Two-electron density-matrix bounds for singlet BeC, (6e, 8o)

The bond length is set to 1.67 Å. H is the Coulomb Hamiltonian of 6 electrons in the 8 natural orbitals of a ¹A₂ CASSCF/def2-SVP solution, with 2 inner orbitals (2 a₁) kept full. This finite model is defined by its integrals in double precision, and its lower bounds say nothing about the continuum.

Orbitals (C2v labels; main atomic weights):
1 (a₁): σ; C 2s 78%, Be 2s 13%
2 (a₁): σ; C 2p 47%, Be 2s 34%
3 (b₁), 4 (b₂): π; C 2p 81%, Be 2p 19%
5 (a₁): σ*; Be 2s 42%, C 2p 42%
6 (b₁), 7 (b₂): π*; Be 2p 78%, C 2p 19%
8 (a₁): σ on Be; Be 2p 72%, Be 2s 9%

The determinant Φ with occupations |22200000⟩ lies at −52.1274 hartree. E is H's lowest singlet eigenvalue, in millihartree (mEh) from there, and −E will be called the correlation energy. How closely does each positivity condition bound E, and what does it forbid?

Energy bounds are rounded outwards (lower ones down, upper ones up). The gaps and percentages that follow come from the printed numbers.

⟨H⟩ is linear in the one- and two-electron density matrices (the moments), so its minimum under conditions that every state obeys is a lower bound, here certified in interval arithmetic. The minimizing moments are called the optimum. With annihilators a, occupations n = a†a and their total N, ⟨B†B⟩ ≥ 0 for any linear combination B of monomials aa (D), a†a† (Q) or a†a (G). For aaa (T1) or a†aa (T2), the three-electron terms cancel in ⟨B†B + BB†⟩ ≥ 0. The moments are spin-invariant, and obey the sum rules ⟨X(N − 6)⟩ = ⟨XS_z⟩ = 0 for X = 1 or a†a. So the 6 electrons form 6 singlet and 9 triplet pairs, and the 10 holes 15 and 30. The 352 distinct moments fill blocks of these sizes.
operators | A₁ | A₂ | B₁ | B₂
D, Q, spin 0 | 16 | 4 | 8 | 8
D, Q, spin 1 | 8 | 4 | 8 | 8
G, spin 0 | 24 | 8 | 16 | 16
G, spin 1 | 24 | 8 | 16 | 16
T1, spin 1/2 | 52 | 32 | 42 | 42
T1, spin 3/2 | 12 | 16 | 14 | 14
T2, spin 1/2 | 160 | 96 | 128 | 128
T2, spin 3/2 | 64 | 48 | 56 | 56

Full CI (272 ¹A₂ functions) gives a state Ψ with the leading weights |22110000⟩ 0.832, |20112000⟩ 0.081, |21011100⟩ 0.019, |21101010⟩ 0.019, |22000110⟩ 0.014, |11210100⟩ 0.0036 and occupations 1.969, 1.764, 0.963, 0.963, 0.220, 0.053, 0.053, 0.014. By symmetry Φ has no weight in it, so the correlation energy here includes a change of configuration. Another singlet has practically the same energy, so an optimum may resemble a mixture of states more than Ψ. Ψ proves E ≤ −142.41 and is numerically exact, so a lower bound's gap to that is its own slack.

In the ladder, Pauli caps each spin orbital at one electron. An eigenvalue is the least value of a condition's mean square over B with coefficients of norm 1, and the last column has those below −10⁻⁵ of the next two conditions, at each optimum.
conditions | E ≥ | gap | gap over −E | seconds | eigenvalues
D | −1591 | 1448.59 | 1017% | 0.04 | Q −1.6, G −4.9
D+Pauli | −1278 | 1135.59 | 797% | 0.04 | Q −1.0, G −3.1
DQ | −800 | 657.59 | 462% | 0.05 | G −1.2, T1 −0.37
DG | −201.4 | 58.99 | 41% | 0.08 | Q −0.18, T1 −0.19
DQG | −179.8 | 37.39 | 26% | 0.09 | T1 −0.036, T2 −0.066
DQG+T1 | −171.4 | 28.99 | 20% | 0.2 | T2 −0.021
DQG+T2 | −147.99 | 5.58 | 3.9% | 1.3 | T1 −0.00025
DQG+T1+T2 | −147.98 | 5.57 | 3.9% | 1.6 | –

D alone lets orbital 1 [σ] hold 2.78 electrons, and Pauli closes 22% of the D gap.

The D+Pauli optimum violates Q, for example on orbitals 1, 2 [σ]. Take B₁ = a†₂↑a†₂↓ and B₂ = a†₁↑a†₁↓.
rounded mean of | Ψ | D+Pauli
B₁†B₁ = (1−n₂↑)(1−n₂↓) = 1 − n₂↑ − n₂↓ + n₂↑n₂↓ | 0.093 | 0.525
B₂†B₂ = (1−n₁↑)(1−n₁↓) = 1 − n₁↑ − n₁↓ + n₁↑n₁↓ | 0.007 | 0.384
B₁†B₂ = a₂↓a₂↑a†₁↑a†₁↓ = a†₁↑a†₁↓a₂↓a₂↑ | 0.009 | −1.432
In the last column the cross term's size exceeds the Cauchy–Schwarz limit √(0.525×0.384) = 0.449. For B = B₁ + B₂, ⟨B†B⟩ = 0.525 + 0.384 − 2×1.432 = −1.955, against 0.118 in Ψ. In all, Q closes 42% of the D+Pauli gap. Imposing this 2×2 block alone gives E ≥ −1219, or 12% of the gain from Q. All of Q on these 2 orbitals gives E ≥ −1195, or 17% of that gain.

The DQ optimum violates G, for example on orbitals 3 [π] and 6 [π*]. Take B₁ = a†₆↓a₃↓ and B₂ = a†₃↑a₆↑.
rounded mean of | Ψ | DQ
B₁†B₁ = n₃↓(1−n₆↓) = n₃↓ − n₃↓n₆↓ | 0.477 | −0.031
B₂†B₂ = (1−n₃↑)n₆↑ = n₆↑ − n₃↑n₆↑ | 0.023 | −0.159
B₁†B₂ = a†₃↓a₆↓a†₃↑a₆↑ = a†₃↑a†₃↓a₆↓a₆↑ | 0.000 | −0.487
The last column's −0.159 for B₂ is already impossible, and the cross term makes it worse. For B = B₁ + B₂, ⟨B†B⟩ = −0.031 − 0.159 − 2×0.487 = −1.164, against 0.500 in Ψ. In all, G closes 94% of the DQ gap. Imposing this 2×2 block alone gives E ≥ −787, or 2.1% of the gain from G. All of G on these 2 orbitals gives E ≥ −783, or 2.7% of that gain.

The DG optimum violates Q, for example on orbitals 2 [σ] and 3, 4 [π]. Take B₁ = a†₃↑a†₃↓, B₂ = a†₄↑a†₄↓ and B₃ = a†₂↑a†₂↓.
rounded mean of | Ψ | DG
B₁†B₁ = (1−n₃↑)(1−n₃↓) = 1 − n₃↑ − n₃↓ + n₃↑n₃↓ | 0.042 | 0.253
B₂†B₂ = (1−n₄↑)(1−n₄↓) = 1 − n₄↑ − n₄↓ + n₄↑n₄↓ | 0.042 | 0.253
B₃†B₃ = (1−n₂↑)(1−n₂↓) = 1 − n₂↑ − n₂↓ + n₂↑n₂↓ | 0.093 | 0.134
B₁†B₂ = a₃↓a₃↑a†₄↑a†₄↓ = a†₄↑a†₄↓a₃↓a₃↑ | 0.000 | −0.191
B₁†B₃ = a₃↓a₃↑a†₂↑a†₂↓ = a†₂↑a†₂↓a₃↓a₃↑ | 0.000 | −0.152
B₂†B₃ = a₄↓a₄↑a†₂↑a†₂↓ = a†₂↑a†₂↓a₄↓a₄↑ | 0.000 | −0.152
For B = B₁ + B₂ + B₃, the last column gives ⟨B†B⟩ = 0.253 + 0.253 + 0.134 − 2×0.191 − 2×0.152 − 2×0.152 = −0.350, against 0.177 in Ψ. In all, Q closes 37% of the DG gap. Imposing this 3×3 block alone gives E ≥ −199.3, or 9.7% of the gain from Q. All of Q on these 3 orbitals gives E ≥ −199.3, or 9.7% of that gain.

The DQG optimum violates T1, for example on orbitals 2 [σ], 3, 4 [π] and 5 [σ*]. Take B₁ = a₅↑a₃↓a₃↑, B₂ = a₅↑a₄↓a₄↑ and B₃ = a₅↑a₂↓a₂↑ (braces are anticommutators).
rounded mean of | Ψ | DQG
{B₁†, B₁} = n₃↑n₃↓n₅↑ + (1−n₃↑)(1−n₃↓)(1−n₅↑) = 1 − n₃↑ − n₃↓ − n₅↑ + n₃↑n₃↓ + n₃↑n₅↑ + n₃↓n₅↑ | 0.027 | 0.288
{B₂†, B₂} = n₄↑n₄↓n₅↑ + (1−n₄↑)(1−n₄↓)(1−n₅↑) | 0.027 | 0.288
{B₃†, B₃} = n₂↑n₂↓n₅↑ + (1−n₂↑)(1−n₂↓)(1−n₅↑) | 0.006 | 0.025
{B₁†, B₂} = [n₅↑ + (1−n₅↑)]a†₃↑a†₃↓a₄↓a₄↑ = a†₃↑a†₃↓a₄↓a₄↑ | 0.000 | −0.133
{B₁†, B₃} = [n₅↑ + (1−n₅↑)]a†₃↑a†₃↓a₂↓a₂↑ = a†₃↑a†₃↓a₂↓a₂↑ | 0.000 | −0.065
{B₂†, B₃} = [n₅↑ + (1−n₅↑)]a†₄↑a†₄↓a₂↓a₂↑ = a†₄↑a†₄↓a₂↓a₂↑ | 0.000 | −0.065
For B = B₁ + B₂ + 2B₃, the last column gives ⟨B†B + BB†⟩ = 0.288 + 0.288 + 4×0.025 − 2×0.133 − 4×0.065 − 4×0.065 = −0.110, against 0.078 in Ψ. In all, T1 closes 22% of the DQG gap. Imposing this 3×3 block alone gives E ≥ −179.6, or 2.4% of the gain from T1. All of T1 on these 4 orbitals gives E ≥ −179.5, or 3.6% of that gain.

The DQG optimum violates T2, for example on orbitals 2 [σ] and 3, 4 [π]. Take B₁ = a†₄↓a₃↑a₂↑, B₂ = a†₃↓a₄↑a₂↑ and B₃ = a†₂↓a₄↑a₃↑.
rounded mean of | Ψ | DQG
{B₁†, B₁} = n₂↑n₃↑(1−n₄↓) + (1−n₂↑)(1−n₃↑)n₄↓ = n₄↓ + n₂↑n₃↑ − n₂↑n₄↓ − n₃↑n₄↓ | 0.007 | 0.277
{B₂†, B₂} = n₂↑(1−n₃↓)n₄↑ + (1−n₂↑)n₃↓(1−n₄↑) | 0.007 | 0.277
{B₃†, B₃} = (1−n₂↓)n₃↑n₄↑ + n₂↓(1−n₃↑)(1−n₄↑) | 0.021 | 0.019
{B₁†, B₂} = −[n₂↑ + (1−n₂↑)]a†₃↑a†₃↓a₄↓a₄↑ = −a†₃↑a†₃↓a₄↓a₄↑ | 0.000 | 0.133
{B₁†, B₃} = [n₃↑ + (1−n₃↑)]a†₂↑a†₂↓a₄↓a₄↑ = a†₂↑a†₂↓a₄↓a₄↑ | 0.000 | −0.065
{B₂†, B₃} = −[n₄↑ + (1−n₄↑)]a†₂↑a†₂↓a₃↓a₃↑ = −a†₂↑a†₂↓a₃↓a₃↑ | 0.000 | 0.065
For B = B₁ − B₂ + 2B₃, the last column gives ⟨B†B + BB†⟩ = 0.277 + 0.277 + 4×0.019 − 2×0.133 − 4×0.065 − 4×0.065 = −0.156, against 0.098 in Ψ. In all, T2 closes 85% of the DQG gap. Imposing this 3×3 block alone gives E ≥ −179.5, or 0.9% of the gain from T2. All of T2 on these 3 orbitals gives E ≥ −179.5, or 0.9% of that gain.

The DQG+T1 optimum violates T2, for example on orbitals 1, 2 [σ] and 8 [σ on Be]. Take B₁ = a†₁↓a₈↑a₁↑ and B₂ = a†₂↓a₈↑a₁↑.
rounded mean of | Ψ | DQG+T1
{B₁†, B₁} = n₁↑(1−n₁↓)n₈↑ + (1−n₁↑)n₁↓(1−n₈↑) = n₁↓ − n₁↑n₁↓ + n₁↑n₈↑ − n₁↓n₈↑ | 0.0057 | 0.0059
{B₂†, B₂} = n₁↑(1−n₂↓)n₈↑ + (1−n₁↑)n₂↓(1−n₈↑) | 0.0058 | 0.0051
{B₁†, B₂} = −[n₁↑n₈↑ − (1−n₁↑)(1−n₈↑)]a†₂↓a₁↓ = (1 − n₁↑ − n₈↑)a†₂↓a₁↓ | 0.0030 | 0.0078
In the last column the cross term's size exceeds the Cauchy–Schwarz limit √(0.0059×0.0051) = 0.0055. For B = B₁ − B₂, ⟨B†B + BB†⟩ = 0.0059 + 0.0051 − 2×0.0078 = −0.0046, against 0.0055 in Ψ. In all, T2 closes 81% of the DQG+T1 gap. Imposing this 2×2 block alone gains next to nothing. All of T2 on these 3 orbitals gives E ≥ −170.4, or 4.3% of the gain from T2.

The optima's moments, here and above, are uncertified. In this selection, n with no arrow counts both spins, and S is an orbital's spin.
rounded mean of | Ψ | DQG+T1+T2 | DQG+T1 | DQG | DQ
n₁ | 1.969 | 1.961 | 1.934 | 1.927 | 1.516
n₂ | 1.764 | 1.728 | 1.677 | 1.650 | 1.252
n₃, n₄ | 0.963 | 0.962 | 0.976 | 0.991 | 0.738
n₅ | 0.220 | 0.244 | 0.288 | 0.283 | 0.563
n₆, n₇ | 0.053 | 0.064 | 0.062 | 0.065 | 0.482
n₈ | 0.014 | 0.016 | 0.024 | 0.027 | 0.229
a†₅↑a†₅↓a₂↓a₂↑ | −0.269 | −0.265 | −0.264 | −0.277 | −0.461
a†₆↑a†₆↓a₂↓a₂↑ | −0.044 | −0.043 | −0.049 | −0.046 | −0.379
a†₈↑a†₈↓a₁↓a₁↑ | −0.039 | −0.041 | −0.054 | −0.052 | −0.160
S₃·S₄ | −0.693 | −0.314 | −0.293 | −0.304 | 0.000
S₂·S₅ | −0.015 | −0.013 | −0.017 | −0.011 | 0.050

So −147.98 ≤ E ≤ −142.41.